Is the CCSD density matrix that of any state? Dichlorine monoxide (Cl₂O) with Cl–O at 2.5 Å, (12e, 8o)

The model geometry is C2v, with these bond lengths in Å: each Cl–O 1.71. Angle: Cl1–O–Cl2 112°. From there Cl1–O and Cl2–O are set to 2.5 Å, the pieces moving rigidly. H is the Coulomb Hamiltonian of 12 electrons in the 8 natural orbitals of a ¹A₁ CASSCF/cc-pVDZ solution, with 15 inner orbitals (7 a₁, 1 a₂, 2 b₁, 5 b₂) kept full. This finite model is defined by its integrals in double precision, and its lower bounds say nothing about the continuum.

Orbitals (C2v labels; main atomic weights):
1 (b₂): mainly s; Cl 3s 99%
2 (a₂): nonbonding π; Cl 3p 100%
3 (a₁): mainly s; O 2s 76%, Cl 3s 24%
4 (b₁): π*(Cl–O); O 2p 70%, Cl 3p 30%
5 (b₂), 6 (a₁): σ(Cl–O); O 2p 51%, Cl 3p 49%
7 (a₁): σ*(Cl–O); Cl 3p 51%, O 2p 49%
8 (b₂): σ*(Cl–O); Cl 3p 51%, O 2p 48%

The determinant Φ with occupations |22222200⟩ lies at −993.4512 hartree. E is H's lowest singlet eigenvalue, in millihartree (mEh) from there, and −E will be called the correlation energy. Which positivity conditions do the CCSD moments break, and does that take the CCSD energy below E?

Energy bounds are rounded outwards (lower ones down, upper ones up), and the Hartree–Fock, MP2, CCSD and CCSD(T) energies towards E. The bounds' gaps, and the percentages that follow, come from the printed numbers.

⟨H⟩ is linear in the one- and two-electron density matrices (the moments), so its minimum under conditions that every state obeys is a lower bound, here certified in interval arithmetic. The minimizing moments are called the optimum. With annihilators a, occupations n = a†a and their total N, ⟨B†B⟩ ≥ 0 for any linear combination B of monomials aa (D), a†a† (Q) or a†a (G). For aaa (T1) or a†aa (T2), the three-electron terms cancel in ⟨B†B + BB†⟩ ≥ 0. The moments are spin-invariant, and obey the sum rules ⟨X(N − 12)⟩ = ⟨XS_z⟩ = 0 for X = 1 or a†a.

Full CI (100 ¹A₁ functions) gives a state Ψ with the leading weights |22222200⟩ 0.510, |22221111⟩ 0.180, |22222020⟩ 0.137, |22220202⟩ 0.096, |22220022⟩ 0.063, |22222002⟩ 0.0056. Ψ proves E ≤ −284.202 and is numerically exact, so a lower bound's gap to that is its own slack. MP2, CCSD (iterated from the CISD amplitudes) and CCSD(T) are floating-point values for the same H, on the restricted Hartree–Fock solution that Φ relaxes to. Its HOMO–LUMO gap is 0.25 hartree. In mEh from Φ, it lies at −7.573, MP2 at −137.508, CCSD at −274.172 and CCSD(T) at −309.880.

The CCSD moments are symmetrized matrix elements between its left (Λ) and right states. They obey the sum rules and give its energy, but since the two states differ, squares need not be positive. Like the optima, they are uncertified. In this selection, n with no arrow counts both spins, and S is an orbital's spin.
rounded mean of | Ψ | CCSD | DQG+T1+T2 | DQG
n₁ | 2.000 | 2.000 | 2.000 | 1.999
n₂, n₃ | 1.999 | 1.999 | 1.999 | 1.998
n₄ | 1.998 | 1.998 | 1.997 | 1.995
n₅ | 1.491 | 1.553 | 1.491 | 1.506
n₆ | 1.407 | 1.415 | 1.413 | 1.435
n₇ | 0.594 | 0.526 | 0.590 | 0.569
n₈ | 0.512 | 0.510 | 0.511 | 0.499
a†₇↑a†₇↓a₆↓a₆↑ | −0.343 | −0.317 | −0.342 | −0.345
a†₈↑a†₈↓a₅↓a₅↑ | −0.315 | −0.285 | −0.315 | −0.319
a†₈↑a†₈↓a₆↓a₆↑ | −0.072 | −0.123 | −0.071 | −0.109
S₇·S₈ | −0.122 | −0.202 | −0.124 | −0.132
S₅·S₆ | −0.122 | −0.202 | −0.123 | −0.130

An eigenvalue is the least value of a condition's mean square over B with coefficients of norm 1. For the CCSD moments:
condition | eigenvalue | its operator B
D | −0.086 | 0.69 a₇↓a₇↑ − 0.53 a₈↓a₈↑ + 0.31 a₆↓a₆↑ + 0.23 a₇↓a₆↑ − 0.23 a₇↑a₆↓ + …
Q | −0.085 | 0.70 a†₅↑a†₅↓ − 0.53 a†₆↑a†₆↓ + 0.26 a†₈↑a†₈↓ − 0.25 a†₇↑a†₇↓ + 0.22 a†₅↑a†₈↓ + …
G | −0.14 | 0.48 a†₅↑a₇↑ + 0.48 a†₅↓a₇↓ − 0.40 a†₆↑a₈↑ − 0.40 a†₆↓a₈↓ + 0.22 a†₈↑a₆↑ + …
T1 | −0.10 | 0.47 a₇↓a₆↑a₅↑ + 0.46 a₈↑a₅↓a₅↑ − 0.41 a₈↑a₆↓a₆↑ + 0.32 a₆↓a₆↑a₅↑ − 0.27 a₇↑a₆↓a₅↑ + …
T2 | −0.17 | 0.33 a†₆↓a₇↓a₅↑ + 0.30 a†₅↓a₇↓a₆↑ + 0.25 a†₈↓a₆↓a₆↑ + 0.24 a†₇↑a₆↑a₅↑ − 0.23 a†₆↓a₇↑a₅↓ + …

CCSD violates D, for example on orbitals 6 [σ(Cl–O)] and 7 [σ*(Cl–O)]. Take B₁ = a₆↓a₆↑ and B₂ = a₇↓a₇↑.
rounded mean of | Ψ | CCSD
B₁†B₁ = n₆↑n₆↓ | 0.613 | 0.573
B₂†B₂ = n₇↑n₇↓ | 0.207 | 0.128
B₁†B₂ = a†₆↑a†₆↓a₇↓a₇↑ | −0.343 | −0.317
In the last column the cross term's size exceeds the Cauchy–Schwarz limit √(0.573×0.128) = 0.271. For B = B₁ + 2B₂, ⟨B†B⟩ = 0.573 + 4×0.128 − 4×0.317 = −0.183, against 0.069 in Ψ.

CCSD violates Q, for example on orbitals 5 [σ(Cl–O)] and 8 [σ*(Cl–O)]. Take B₁ = a†₈↑a†₈↓ and B₂ = a†₅↑a†₅↓.
rounded mean of | Ψ | CCSD
B₁†B₁ = (1−n₈↑)(1−n₈↓) = 1 − n₈↑ − n₈↓ + n₈↑n₈↓ | 0.654 | 0.611
B₂†B₂ = (1−n₅↑)(1−n₅↓) = 1 − n₅↑ − n₅↓ + n₅↑n₅↓ | 0.165 | 0.089
B₁†B₂ = a₈↓a₈↑a†₅↑a†₅↓ = a†₅↑a†₅↓a₈↓a₈↑ | −0.315 | −0.285
In the last column the cross term's size exceeds the Cauchy–Schwarz limit √(0.611×0.089) = 0.233. For B = B₁ + 2B₂, ⟨B†B⟩ = 0.611 + 4×0.089 − 4×0.285 = −0.173, against 0.054 in Ψ.

CCSD violates G, for example on orbitals 5, 6 [σ(Cl–O)] and 7, 8 [σ*(Cl–O)]. Take B₁ = a†₈↓a₆↓ and B₂ = a†₅↑a₇↑.
rounded mean of | Ψ | CCSD
B₁†B₁ = n₆↓(1−n₈↓) = n₆↓ − n₆↓n₈↓ | 0.578 | 0.563
B₂†B₂ = (1−n₅↑)n₇↑ = n₇↑ − n₅↑n₇↑ | 0.130 | 0.080
B₁†B₂ = a†₆↓a₈↓a†₅↑a₇↑ = a†₅↑a†₆↓a₈↓a₇↑ | −0.230 | −0.264
In the last column the cross term's size exceeds the Cauchy–Schwarz limit √(0.563×0.080) = 0.212. For B = B₁ + 2B₂, ⟨B†B⟩ = 0.563 + 4×0.080 − 4×0.264 = −0.173, against 0.178 in Ψ.

CCSD violates T1, for example on orbitals 3 [mainly s], 6 [σ(Cl–O)] and 7 [σ*(Cl–O)]. Take B₁ = a₆↓a₆↑a₃↑ and B₂ = a₇↓a₇↑a₃↑ (braces are anticommutators).
rounded mean of | Ψ | CCSD
{B₁†, B₁} = n₃↑n₆↑n₆↓ + (1−n₃↑)(1−n₆↑)(1−n₆↓) = 1 − n₃↑ − n₆↑ − n₆↓ + n₃↑n₆↑ + n₃↑n₆↓ + n₆↑n₆↓ | 0.613 | 0.572
{B₂†, B₂} = n₃↑n₇↑n₇↓ + (1−n₃↑)(1−n₇↑)(1−n₇↓) | 0.207 | 0.128
{B₁†, B₂} = [n₃↑ + (1−n₃↑)]a†₆↑a†₆↓a₇↓a₇↑ = a†₆↑a†₆↓a₇↓a₇↑ | −0.343 | −0.317
In the last column the cross term's size exceeds the Cauchy–Schwarz limit √(0.572×0.128) = 0.271. For B = B₁ + 2B₂, ⟨B†B + BB†⟩ = 0.572 + 4×0.128 − 4×0.317 = −0.184, against 0.069 in Ψ.

CCSD violates T2, for example on orbitals 3 [mainly s], 5, 6 [σ(Cl–O)] and 7, 8 [σ*(Cl–O)]. Take B₁ = a†₈↓a₆↓a₃↑ and B₂ = a†₅↑a₇↑a₃↑.
rounded mean of | Ψ | CCSD
{B₁†, B₁} = n₃↑n₆↓(1−n₈↓) + (1−n₃↑)(1−n₆↓)n₈↓ = n₈↓ + n₃↑n₆↓ − n₃↑n₈↓ − n₆↓n₈↓ | 0.577 | 0.563
{B₂†, B₂} = n₃↑(1−n₅↑)n₇↑ + (1−n₃↑)n₅↑(1−n₇↑) | 0.130 | 0.080
{B₁†, B₂} = [n₃↑ + (1−n₃↑)]a†₅↑a†₆↓a₈↓a₇↑ = a†₅↑a†₆↓a₈↓a₇↑ | −0.230 | −0.264
In the last column the cross term's size exceeds the Cauchy–Schwarz limit √(0.563×0.080) = 0.212. For B = B₁ + 2B₂, ⟨B†B + BB†⟩ = 0.563 + 4×0.080 − 4×0.264 = −0.173, against 0.177 in Ψ.

The lower bounds L are:
conditions | L | gap over −E | seconds
DQ | −681.766 | 140% | 0.05
DQG | −290.083 | 2.1% | 0.1
DQG+T1 | −287.014 | 0.99% | 0.2
DQG+T1+T2 | −284.536 | 0.12% | 1.5
Each comes with an identity ⟨H⟩ − L = a sum of squares, which holds for any moments that obey the sum rules. Split by condition, the certificates found give, in mEh:
certificate | moments | D | Q | G | T1 | T2 | rounding | ⟨H⟩ − L
DQ | Ψ | 1.510 | 396.053 | – | – | – | 0.001 | 397.564
DQ | CCSD | 7.830 | 399.764 | – | – | – | 0.000 | 407.594
DQG | Ψ | 0.265 | 1.376 | 4.239 | – | – | 0.001 | 5.881
DQG | CCSD | 0.522 | 2.436 | 12.954 | – | – | −0.001 | 15.911
DQG+T1 | Ψ | 0.000 | 0.789 | 1.170 | 0.852 | – | 0.001 | 2.812
DQG+T1 | CCSD | 0.000 | 6.686 | 8.537 | −2.380 | – | −0.001 | 12.842
DQG+T1+T2 | Ψ | 0.000 | 0.017 | 0.000 | 0.006 | 0.310 | 0.001 | 0.334
DQG+T1+T2 | CCSD | 0.000 | 2.213 | 0.000 | 0.536 | 7.616 | −0.001 | 10.364

CCSD is at least 10.030 mEh above E (about 3.5% of −E), although no state has its moments. DQG already shows that CCSD(T) is below E, and DQG+T1+T2 puts it at least 25.344 mEh below (about 8.9% of −E). MP2 is at least 146.694 mEh above E (about 52% of −E).